Using the spin of an open shell in a 2-RDM bound: 8 electrons in 6 orbitals of Co(NH₃)O₂⁻

Co(NH₃)O₂⁻, trigonal planar at the metal. Its heavy atoms lie in the xz plane. We keep 8 electrons in 6 localized ROHF/def2-SVP orbitals of the triplet, and freeze the other 46. Filled in the mean field: 1 = d(Co), 2 = p(O6), 3 = p(O7). Half filled: 4 = d′(Co), 5 = dyz(Co). Empty: 6 = s(Co).

H = Σ h_pq E_pq + ½ Σ (pq|rs)(E_pq E_rs − δ_qr E_ps), where E_pq = a_p†a_q + b_p†b_q, and a and b annihilate up and down electrons. Our bounds are for this finite model, defined by these rounded integrals, with h_pq = h_qp, (pq|rs) = (qp|rs) = (rs|pq) and all others zero. Repulsion integrals under 2 were replaced by their mean field. All energies are in millihartree.
h11 = −4270, h22 = −2545, h33 = −2545, h44 = −4193, h55 = −4266, h66 = −2047, h12 = 1, h13 = 1, h14 = 54, h16 = −409, h23 = 59, h24 = −1, h25 = 359, h35 = −359, h46 = 25
(11|11) = 921, (11|22) = 330, (11|33) = 330, (11|44) = 849, (11|55) = 891, (11|66) = 366, (22|22) = 675, (22|33) = 196, (22|44) = 335, (22|55) = 345, (22|66) = 295, (33|33) = 675, (33|44) = 335, (33|55) = 345, (33|66) = 295, (44|44) = 941, (44|55) = 861, (44|66) = 360, (55|55) = 943, (55|66) = 365, (66|66) = 278
(12|12) = 2, (13|13) = 2, (14|14) = 41, (15|15) = 20, (16|16) = 32, (24|24) = 2, (25|25) = 32, (26|26) = 11, (34|34) = 2, (35|35) = 32, (36|36) = 11, (45|45) = 42, (46|46) = 7, (56|56) = 4
(11|14) = −12, (11|16) = 128, (11|23) = −12, (11|25) = −97, (11|35) = 97, (11|46) = 6, (22|14) = −3, (22|16) = 10, (22|23) = −4, (22|25) = 64, (22|35) = 22, (22|46) = −11, (33|14) = −3, (33|16) = 10, (33|23) = −4, (33|25) = −22, (33|35) = −64, (33|46) = −11, (44|14) = −14, (44|16) = 116, (44|23) = −12, (44|25) = −89, (44|35) = 89, (44|46) = 7, (55|14) = −16, (55|16) = 125, (55|23) = −14, (55|25) = −101, (55|35) = 101, (55|46) = 5, (66|16) = 19, (66|23) = −3, (66|25) = −13, (66|35) = 13
(12|15) = −3, (12|26) = −2, (13|15) = 3, (13|36) = −2, (14|16) = −3, (14|25) = 2, (14|35) = −2, (14|46) = 9, (15|56) = 4, (16|23) = −3, (16|25) = −18, (16|35) = 18, (16|46) = 3, (23|25) = 2, (23|35) = −2, (24|45) = −6, (25|35) = −14, (25|46) = −3, (26|36) = 2, (34|45) = 6, (35|46) = 3

How cheaply can we narrow the window on the energy E of the lowest triplet, and how much comes from its spin alone? The variational 2-RDM (two-electron reduced density matrix) lower bound, or bootstrap, is a semidefinite program. Its unknowns are the one- and two-body moments (expectation values), and it minimizes ⟨H⟩ under conditions that the true state meets. The moments that it finds, the minimizer, need not be those of any state. They can be taken real, and averaged over spin rotations. For an open shell, averaging over rotations makes the program smaller but the bound weaker. We start with the sum rules ⟨N⟩ = 8, ⟨E_pq N⟩ = 8⟨E_pq⟩ and ⟨S²⟩ = 2, and with ⟨O†O⟩ ≥ 0 for every O that removes two electrons (the P condition), adds two (Q) or moves one (G). Our plan from the start is to take the state with Sz = S in place of the average over rotations. In the first step we compare that with some cheap conditions, and then we set a target for the gap. At each later step we try further conditions, going on to larger ones, up to a limit, if none gains much. We shortlist them by their results, and from that list keep the cheapest that meets the target, or else the cheapest that gains at least nine tenths as much as the best.

For orbital 1, say, α1 = a1†a1, β1 = b1†b1, α1′ = 1 − α1, n1 = E11, m1 = 2 − n1, q1 = n1 − 1, S1 is its spin, and z1 and s1 project on zero and single occupation. A configuration lists the number of electrons in each orbital. The upper bound comes from a trial state, here the lowest triplet eigenvector, at −14606.226. Its main configurations, with their weights rounded down, are 222110 99.0%, 121121 0.32%, 112121 0.32%, 122111 0.12%, 022112 0.05%, 221120 0.04%. Numbers are computed in floating point unless they are called proved. Proved bounds are rounded outwards. Unproved energies and gains can be off by 1 in their last digit, as we round them so that they add up. Working uses the printed numbers, an expectation value given without working uses the unrounded moments, and a 0 may be a small number rounded.

Step 1. P, Q and G give −14607.715, which leaves a gap of 1.489. We show a few of the moments, rounded, in units of 10⁻⁵. We mostly pick ones that differ a lot from the trial state's, or that a test below depends on.
moment | meaning | trial state | minimizer
m1 | holes in d(Co) | 898 | 1421
m1m3 | holes in d(Co) times holes in p(O7) | 332 | 650
S1·S4 | spin correlation of d(Co) and d′(Co) | 87 | 228
S1·S6 | spin correlation of d(Co) and s(Co) | −481 | −782
S4·S6 | spin correlation of d′(Co) and s(Co) | −169 | −16
E61 | an electron from d(Co) to s(Co) | −3040 | −4200
E31² | a pair from d(Co) to p(O7) | 42 | 102
Against the trial state, the minimizer changes the terms of H that move no electrons by +2.08. Among the others, it saves most on moving an electron from d(Co) to s(Co) (−0.89), then two electrons from d(Co) and p(O7) to dyz(Co) and s(Co) (−0.79), then two electrons from d(Co) and p(O6) to dyz(Co) and s(Co) (−0.79).

In this step we search separately for inequalities that involve the total spin, and reserve up to two numbered tests for them, even if other kinds of test promise more. To find the other numbered tests, we scan thousands of simple inequalities at the minimizer, and pick a few that it breaks, favouring short ones with a large estimated gain.

(1) While d′(Co) holds one electron, the other orbitals have spin ½ or 3/2, to make 1 in all. Then S4·S = ½(S² + S4² − (S − S4)²) is 1 or −½. So S4·S ≤ s4.
⟨S4·S⟩ = ⟨¾ s4 + S1·S4 + S2·S4 + S3·S4 + S4·S5 + S4·S6⟩ = ¾(99752) + 228 + 104 + 104 + 24710 + (−16) = 99944
⟨s4 − S4·S⟩ = 99752 − 99944 = −192, which is impossible. The trial state gives 91. Mixing in 192/283 ≈ 68% of the trial state would repair it, so alone it can close at most that much of the gap.

(2) Let T = S1 + S6, the spin of d(Co) and s(Co), and R = S − T. They must couple to spin 1, so T·S = ½(S² + T² − R²) is 0 if T² = 0, and otherwise has these ranges: T² = ¾, −½ to 1; T² = 2, −1 to 2. So 4 T² − 3 T·S ≥ 0.
⟨T²⟩ = ⟨¾ s1 + ¾ s6 + 2 S1·S6⟩ = ¾(1214) + ¾(1008) + 2(−782) = 102.5
⟨T·R⟩ = ⟨S1·S2 + S1·S3 + S1·S4 + S1·S5 + S2·S6 + S3·S6 + S4·S6 + S5·S6⟩ = −3 + (−3) + 228 + 70 + 29 + 29 + (−16) + (−134) = 200
With T·S = T² + T·R, ⟨4 T² − 3 T·S⟩ = ⟨T² − 3 T·R⟩ = 102.5 − 3(200) = −497.5, which is impossible. The trial state gives 463. So alone it can close at most 497.5/960.5 ≈ 52% of the gap.

(3) An orbital that is empty or doubly occupied acts as a spin ½ (Anderson's pseudospin), which adding a pair flips. W = ¼[(n1 − 1)(n3 − 1) + (E13² + E31²)] is a product of the pseudospins of d(Co) and p(O7). It is ¼ or −¾ if neither is singly occupied, and otherwise 0. So W ≤ ¼(1 − s1).
⟨¼(1 − s1) − W⟩ = ⟨¼ m3 + ½ z1 − ¼ m1m3 − ½ E31²⟩ = ¼(576) + ½(103) − ¼(650) − ½(102) = −18, which is impossible. The trial state gives 22.9. So alone it can close at most 18/40.9 ≈ 44% of the gap.

Erdahl's T1 condition is ⟨O†O + OO†⟩ ≥ 0 for any sum O of products of three annihilators. The three-body terms cancel. T2 is like T1, but for products of a creator followed by two annihilators. T2′ extends T2 by letting each of its two squares add its own single annihilators, on any of the same orbitals, to O. Braces limit O to some orbitals. Three sets in braces give the orbitals for each of O's three factors. We can ask that a few orbitals have a positive reduced density matrix, with only the electron numbers and spins that the other orbitals can complete. Its higher moments are new unknowns, shared with any other condition on those orbitals.
A condition's cost is its number of Lagrange multipliers: one for an equation or inequality, and r(r + 1)/2 for each spin block with r rows, which makes 2034 for P, Q and G. Its least eigenvalue is that of its matrix at the current minimizer, in the moments' units, with a row for each distinct product of operators. Its gain is the rise in the bound when we add it and solve again. A density matrix has a row for each allowed state. Higher moments are chosen to make the least eigenvalue as large as possible, even where kept conditions share them.
Instead of averaging over rotations, we can take the member |ψ⟩ of the multiplet with Sz = S. Its up and down moments are then separate unknowns, the sum rules say that N↑ − 5, N↓ − 3 and S₊ = Σ a_p†b_p annihilate it, and each block has one change in Sz instead of one spin.
To search for good orbitals for a type of condition, we estimate the gains of many choices, solve with up to three of the most promising, and list the best. Other candidates may just take the orbitals of a numbered test. In all we solve with 14 conditions, and list 11.
condition | cost | least eigenvalue | gain
(2) alone | 1 | – | 0.044
(3) alone | 1 | – | 0.006
(1) alone | 1 | – | 0.085
(1) for every choice of orbitals | 6 | – | 0.085
density matrix of {1,3} | 14 | −23 | 0.027
(2) for every choice of orbitals | 15 | – | 0.044
T1 on {1,4,6} | 37 | −311 | 0.397
T2 on {1,4}†{1,6}{1,6} | 39 | −304 | 0.363
T2′ on {4}†{1,6}{1,6} | 56 | −311 | 0.383
T1 on {1,2,4,5,6} | 875 | −313 | 0.467
P, Q and G for Sz = S | 5772 | – | 1.030
Taking Sz = S gains most in this table, but we put a low cap on the others' cost. Adding all of T1 instead would gain 0.609 at a cost of 2695. As planned, we take Sz = S from now on, and the gap falls to 0.459. We set a target of 0.04.

Step 2.
moment | meaning | trial state | minimizer
q4 | excess electrons in d′(Co) | 8 | 143
m1n6 | holes in d(Co) times electrons in s(Co) | 990 | 1289
α2 − β2 | spin density of p(O6) | 379 | 458
α4 − β4 | spin density of d′(Co) | 99882 | 99682
E41E64 | electrons from d(Co) to d′(Co) and from d′(Co) to s(Co) | −1913 | −2582

(4) This tests the amplitude for moving an electron from d(Co) to s(Co) with the T2 operators u = b4†a6b6, v = a4†a1a6 and w = b5†b3a6, writing (u,v) for ⟨u†v + vu†⟩.
(u,u) = ⟨β4′α6β6 + β4α6′β6′⟩ = ⟨β4 − β4α6 − β4β6 + α6β6⟩ = 231 − 212 − 141 + 128 = 6
(v,v) = ⟨α1α4′α6 + α1′α4α6′⟩ = ⟨α6 + α1′α4 − α1′α6 − α4α6⟩ = 516 + 394 − 394 − 429 = 87
(w,w) = ⟨β3β5′α6 + β3′β5α6′⟩ = ⟨α6 + β3′β5 − β3′α6 − β5α6⟩ = 516 + 418 − 260 − 372 = 302
(u,v) = ⟨−a4†b6†b4a1⟩ = 84
(u,w) = ⟨−b5†b6†b4b3⟩ = 42
(v,w) = ⟨a1†b5†b3a4⟩ = 3
For O = 5u − 4v − w, (O,O) = 25(6) + 16(87) + 302 − 40(84) − 10(42) + 8(3) = −1912, which is impossible. The trial state gives 1166. So alone it can close at most 1912/3078 ≈ 62% of the gap.

(5) X = β1′ + α2′ + α3′ − β6 takes integer values, so X(X − 1) ≥ 0.
⟨½X(X − 1)⟩ = ⟨β6 + β1′α2′ + β1′α3′ − β1′β6 + α2′α3′ − α2′β6 − α3′β6⟩ = −13, which is impossible. The trial state gives 0.1.

Spin-resolved P, Q and G count only the part of O|ψ⟩ whose spin equals its Sz = M ≥ 0. With O′ = [S₊, O] and O″ = [S₊, O′], its squared norm is ⟨O†O⟩ − ⟨O′†O′⟩/(2M + 2) + ⟨O″†O″⟩/(2(2M + 2)(2M + 3)).
We solve with 14 conditions, and list 10.
condition | cost | least eigenvalue | gain
(4) alone | 1 | – | 0.021
(5) alone | 1 | – | 0.006
T2 on {4,5}†{6}{1,3,6} | 230 | −63 | 0.025
T2′ on {2,3}†{1,6}{1,6} | 348 | −99 | 0.130
T1 on {4}{1,6}{2,3,5} | 384 | −89 | 0.183
T1 on {1,4,5,6} | 620 | −116 | 0.224
spin-resolved Q | 906 | −44 | 0.027
spin-resolved P | 906 | −16 | 0.006
T2 on {1,4,6} | 1422 | −115 | 0.114
spin-resolved G | 3960 | −29 | 0.059
We keep T1 on {1,4,5,6}, and the gap falls to 0.235.

Step 3.
moment | meaning | trial state | minimizer
q4 | excess electrons in d′(Co) | 8 | 124
m3n6 | holes in p(O7) times electrons in s(Co) | 369 | 504
α4 − β4 | spin density of d′(Co) | 99882 | 99727
α5 − β5 | spin density of dyz(Co) | 99228 | 99144
E61² | a pair from d(Co) to s(Co) | −4498 | −5170

(6) O = b2†b5† − b3†b5† leads to M = 0, and has O′ = b2†a5† − b3†a5† + a2†b5† − a3†b5† and O″ = 2 a2†a5† − 2 a3†a5†.
⟨O†O⟩ = ⟨β2′ + β3′ − β2′β5 − β3′β5 + 2 b3†b2 − 2 b3†b2β5⟩ = 461 + 460 − 401 − 402 + 2(341) − 2(400) = 0
⟨O′†O′⟩ = ⟨α2′ + β2′ + α3′ + β3′ − β2′α5 − α2′β5 − 2 a2†b5†b2a5 − β3′α5 − α3′β5 − 2 a3†b5†b3a5 + 2 a3†a2 + 2 b3†b2 + 2 a5†b3†b5a2 − 2 b3†b2α5 − 2 a3†a2β5 + 2 a3†b5†b2a5⟩ = 17 + 461 + 17 + 460 − 441 − 3 − 2(1) − 440 − 3 − 2(1) + 2(−12) + 2(341) + 2(0) − 2(342) − 2(−2) + 2(0) = 42
⟨O″†O″⟩ = ⟨4 α2′ + 4 α3′ − 4 α2′α5 − 4 α3′α5 + 8 a3†a2 − 8 a3†a2α5⟩ = 4(17) + 4(17) − 4(17) − 4(17) + 8(−12) − 8(−12) = 0
So the part with that spin has a squared norm proportional to 12⟨O†O⟩ − 6⟨O′†O′⟩ + ⟨O″†O″⟩ = 12(0) − 6(42) + 0 = −252, which is impossible. The trial state gives 57. So alone it can close at most 252/309 ≈ 82% of the gap.

(7) This tests the amplitude for moving an electron from d(Co) to s(Co) with the T1 operators u = b2b3b6, v = b1b2b5, w = b1b3b5 and x = b1b2b3.
(u,u) = ⟨β2β3β6 + β2′β3′β6′⟩ = ⟨β6 + β2′β3′ − β2′β6 − β3′β6⟩ = 115
(v,v) = ⟨β1β2β5 + β1′β2′β5′⟩ = ⟨β5 + β1′β2′ − β1′β5 − β2′β5⟩ = 201
(w,w) = ⟨β1β3β5 + β1′β3′β5′⟩ = ⟨β5 + β1′β3′ − β1′β5 − β3′β5⟩ = 200
(x,x) = ⟨β1β2β3 + β1′β2′β3′⟩ = ⟨1 − β1′ − β2′ − β3′ + β1′β2′ + β1′β3′ + β2′β3′⟩ = 98935
(u,v) = ⟨−b3†b6†b5b1⟩ = 22
(u,w) = ⟨b2†b6†b5b1⟩ = 21
(u,x) = ⟨b6†b1 − b6†b1β2′ − b6†b1β3′⟩ = −3078
(v,w) = ⟨−b3†b2β1′ + b3†b2β5⟩ = 187
(v,x) = ⟨b5†b3 − b5†b3β1′ − b5†b3β2′⟩ = 2181
(w,x) = ⟨−b5†b2 + b5†b2β1′ + b5†b2β3′⟩ = 2175
For O = 20u − 6v − 6w + x, (O,O) = 400(115) + 36(201) + 36(200) + 98935 − 240(22) − 240(21) + 40(−3078) + 72(187) − 12(2181) − 12(2175) = −12877, which is impossible. The trial state gives 3243.

We solve with 15 conditions, and list 11.
condition | cost | least eigenvalue | gain
(6) alone | 1 | – | 0.001
(7) with any coefficients | 10 | −30 | 0.032
T1 on {1,2,6} | 92 | −6.2 | 0.002
T2 on {1,2} | 116 | 57 | 0.000
T1 on {4}{1,6}{2,3,5} | 384 | −38 | 0.075
T1 on {4}{1,4,6}{2,3,5} | 504 | −39 | 0.085
T1 on {1,2}{1,3}{2,5,6} | 758 | −30 | 0.055
T2′ on {1,6}†{1,6}{1,4,6} | 854 | −19 | 0.011
spin-resolved P | 906 | −7.3 | 0.001
spin-resolved Q | 906 | −30 | 0.015
spin-resolved G | 3960 | −27 | 0.049
We keep T1 on {4}{1,4,6}{2,3,5}, and the gap falls to 0.150.

Step 4. The unit is now 10⁻⁶.
moment | meaning | trial state | minimizer
q4 | excess electrons in d′(Co) | 84 | 965
m1n6 | holes in d(Co) times electrons in s(Co) | 9902 | 10897
α4 − β4 | spin density of d′(Co) | 998820 | 997681
α5 − β5 | spin density of dyz(Co) | 992280 | 991647
E61² | a pair from d(Co) to s(Co) | −44976 | −49969
Against the trial state, the minimizer changes the terms of H that move no electrons by +0.215. Among the others, it saves most on moving a pair from d(Co) to s(Co) (−0.160), then an electron from d(Co) to s(Co) (−0.079).

(8) X = q4 + q5, the electrons in d′(Co) and dyz(Co) less 2, takes integer values, so X² ≥ X.
⟨X⟩ = ⟨q4 + q5⟩ = 965 + 7814 = 8779
⟨X²⟩ = ⟨4 − 3 α4 − 3 β4 − 3 α5 − 3 β5 + 2 α4β4 + 2 α4α5 + 2 β4α5 + 2 α4β5 + 2 β4β5 + 2 α5β5⟩ = 4000000 − 3(999323) − 3(1642) − 3(999730) − 3(8083) + 2(1072) + 2(999053) + 2(1421) + 2(7568) + 2(555) + 2(7819) = 8642
⟨½X(X − 1)⟩ = ½(8642) − ½(8779) = −68.5, which is impossible. The trial state gives 107.

(9) This tests the amplitude for moving an electron from p(O6) to p(O7) with the T1 operators u = b1b2b6 and v = b1b3b6.
(u,u) = ⟨β1β2β6 + β1′β2′β6′⟩ = ⟨β6 + β1′β2′ − β1′β6 − β2′β6⟩ = 5502 + 2342 − 5487 − 2282 = 75
(v,v) = ⟨β1β3β6 + β1′β3′β6′⟩ = ⟨β6 + β1′β3′ − β1′β6 − β3′β6⟩ = 5502 + 2355 − 5487 − 2292 = 78
(u,v) = ⟨−b3†b2β1′ + b3†b2β6⟩ = −1952 + 1725 = −227
For O = u + v, (O,O) = 75 + 78 + 2(−227) = −301, which is impossible. The trial state gives 77. So alone it can close at most 301/378 ≈ 80% of the gap.

We solve with 15 conditions, and list 11.
condition | cost | least eigenvalue | gain
(9) alone | 1 | – | 0.004
(8) for every choice of orbitals | 15 | – | 0.002
T1 on {1}{6}{2,3} | 48 | −151 | 0.004
T1 on {4}{1,6}{2,3,5} | 384 | 0 | 0.000
T2′ on {2,5}†{6}{2,3} | 440 | −11 | 0.000
T1 on {1,2,3,6} | 620 | −493 | 0.047
spin-resolved P | 906 | −86 | 0.003
spin-resolved Q | 906 | −116 | 0.010
T1 on {1,2,6}{1,2,6}{2,3,5} | 1048 | −568 | 0.042
T2 on {1,4,6} | 1422 | −188 | 0.011
spin-resolved G | 3960 | −147 | 0.022
The last addition has cut the gain of T1 on {4}{1,6}{2,3,5} from 0.075 to 0.000. We keep T1 on {1,2,3,6}, and the gap falls to 0.103.

Step 5. The unit is now 10⁻⁵.
moment | meaning | trial state | minimizer
q4 | excess electrons in d′(Co) | 8 | 72
m1m2 | holes in d(Co) times holes in p(O6) | 332 | 395
α4 − β4 | spin density of d′(Co) | 99882 | 99800
α5 − β5 | spin density of dyz(Co) | 99228 | 99172
E61² | a pair from d(Co) to s(Co) | −4498 | −4788

(10) This tests the amplitude for moving two electrons from d(Co) and dyz(Co) to p(O6) and s(Co) with the T2 operators u = a1†b2b3, v = a6†b3b5 and w = a1†b2b5.
(u,u) = ⟨α1′β2β3 + α1β2′β3′⟩ = ⟨α1′ − α1′β2′ − α1′β3′ + β2′β3′⟩ = 328 − 153 − 153 + 1 = 23
(v,v) = ⟨β3β5α6′ + β3′β5′α6⟩ = ⟨β5 − β3′β5 + β3′α6 − β5α6⟩ = 812 − 407 + 200 − 337 = 268
(w,w) = ⟨α1′β2β5 + α1β2′β5′⟩ = ⟨β2′ − α1′β2′ + α1′β5 − β2′β5⟩ = 435 − 153 + 270 − 406 = 146
(u,v) = ⟨a6†b2†b5a1⟩ = −102
(u,w) = ⟨b5†b3α1′ − b5†b3β2′⟩ = 10 − 2 = 8
(v,w) = ⟨−a6†b2†b3a1⟩ = 61
For O = 5u + 2v − w, (O,O) = 25(23) + 4(268) + 146 + 20(−102) − 10(8) − 4(61) = −571, which is impossible. The trial state gives 100.

We solve with 18 conditions, and list 12.
condition | cost | least eigenvalue | gain
T1 on {1,2,3} | 92 | 98976 | 0.000
T2 on {1,2} | 116 | 50 | 0.000
T1 on {1,6}{1,6}{2,3,5} | 252 | −15 | 0.003
T2 on {1,6}†{2,5}{3,5} | 462 | −23 | 0.010
spin-resolved Q | 906 | −7.7 | 0.007
spin-resolved P | 906 | −3.4 | 0.001
T1 on {1,2,6}{1,2,6}{2,3,5} | 1048 | −22 | 0.006
T2 on {1,4,6} | 1422 | −11 | 0.006
T2′ on {1,4,6}†{1,6}{1,4,6} | 1650 | −12 | 0.006
T2′ on {1,2,3} | 1896 | −5.7 | 0.007
T1 on {1,2,3,4,6} | 2660 | −21 | 0.046
spin-resolved G | 3960 | −12 | 0.012
We keep T1 on {1,2,3,4,6}, and the gap falls to 0.057.

Step 6.
moment | meaning | trial state | minimizer
q4 | excess electrons in d′(Co) | 8 | 54
m1m3 | holes in d(Co) times holes in p(O7) | 332 | 374
α4 − β4 | spin density of d′(Co) | 99882 | 99825
α5 − β5 | spin density of dyz(Co) | 99228 | 99187
E61² | a pair from d(Co) to s(Co) | −4498 | −4742

(11) This tests the amplitude for moving two electrons from d(Co) and dyz(Co) to p(O6) and s(Co) with the T2 operators u = a1†b2b3, v = a6†b3b5, w = a1†b3b5 and x = a3†b1b2.
(u,u) = ⟨α1′β2β3 + α1β2′β3′⟩ = ⟨α1′ − α1′β2′ − α1′β3′ + β2′β3′⟩ = 327 − 150 − 150 + 0 = 27
(v,v) = ⟨β3β5α6′ + β3′β5′α6⟩ = ⟨β5 − β3′β5 + β3′α6 − β5α6⟩ = 799 − 399 + 190 − 323 = 267
(w,w) = ⟨α1′β3β5 + α1β3′β5′⟩ = ⟨β3′ − α1′β3′ + α1′β5 − β3′β5⟩ = 425 − 150 + 271 − 399 = 147
(x,x) = ⟨β1β2α3′ + β1′β2′α3⟩ = ⟨α3′ + β1′β2′ − β1′α3′ − β2′α3′⟩ = 13 + 221 − 3 − 2 = 229
(u,v) = ⟨a6†b2†b5a1⟩ = −99
(u,w) = ⟨−b5†b2α1′ + b5†b2β3′⟩ = −(−12) + (−3) = 9
(u,x) = ⟨a3†b3†b1a1⟩ = 24
(v,w) = ⟨a6†a1β3′ − a6†a1β5⟩ = −69 − (−129) = 60
(v,x) = 0
(w,x) = 0
For O = 9u + 4v − 2w − x, (O,O) = 81(27) + 16(267) + 4(147) + 229 + 72(−99) − 36(9) − 18(24) − 16(60) − 8(0) + 4(0) = −1568, which is impossible. The trial state gives 85.

We solve with 10 conditions, and list 8.
condition | cost | least eigenvalue | gain
(11) alone | 1 | – | 0.009
(11) with any coefficients | 10 | −16 | 0.009
T1 on {2,3,5,6} | 620 | −6.3 | 0.001
spin-resolved Q | 906 | −4.7 | 0.004
spin-resolved P | 906 | 0.35 | 0.000
T2 on {1,4,6} | 1422 | −6.9 | 0.004
T1 on {1,6}{2,3,5}{1,2,3,4,6} | 3320 | −23 | 0.019
spin-resolved G | 3960 | −9.7 | 0.007
We keep T1 on {1,6}{2,3,5}{1,2,3,4,6}, and the gap falls to 0.038.

That meets the target. All three spin-resolved conditions, in place of our additions, would leave 0.387. Leaving out each addition in turn would lose 0.000, 0.001, 0.000, 0.036 and 0.019. So T1 on {1,4,5,6}, the costliest that the target can spare, could now be dropped, which would save 620 and leave a gap of 0.038. For comparison, P, Q and G for Sz = S would leave 0.019 with all of T1 at a cost of 8610, or 0.000 with all of T2′ at a cost of 109632.

For the conditions that we kept, the Lagrange multipliers write H as a constant plus terms with nonnegative expectation values (a sum-of-squares certificate, too long to print). Rounding them and the trial state, checking in exact arithmetic and rounding the result outwards proves −14606.264 ≤ E ≤ −14606.226.
Evaluating the certificate in the trial state shows where the remaining gap is, rounded so as to add up: 0.005 in Q, 0.016 in G, 0.011 in T1 on {1,2,3,4,6} and 0.006 in T1 on {1,6}{2,3,5}{1,2,3,4,6}. The other conditions have under 0.001 each.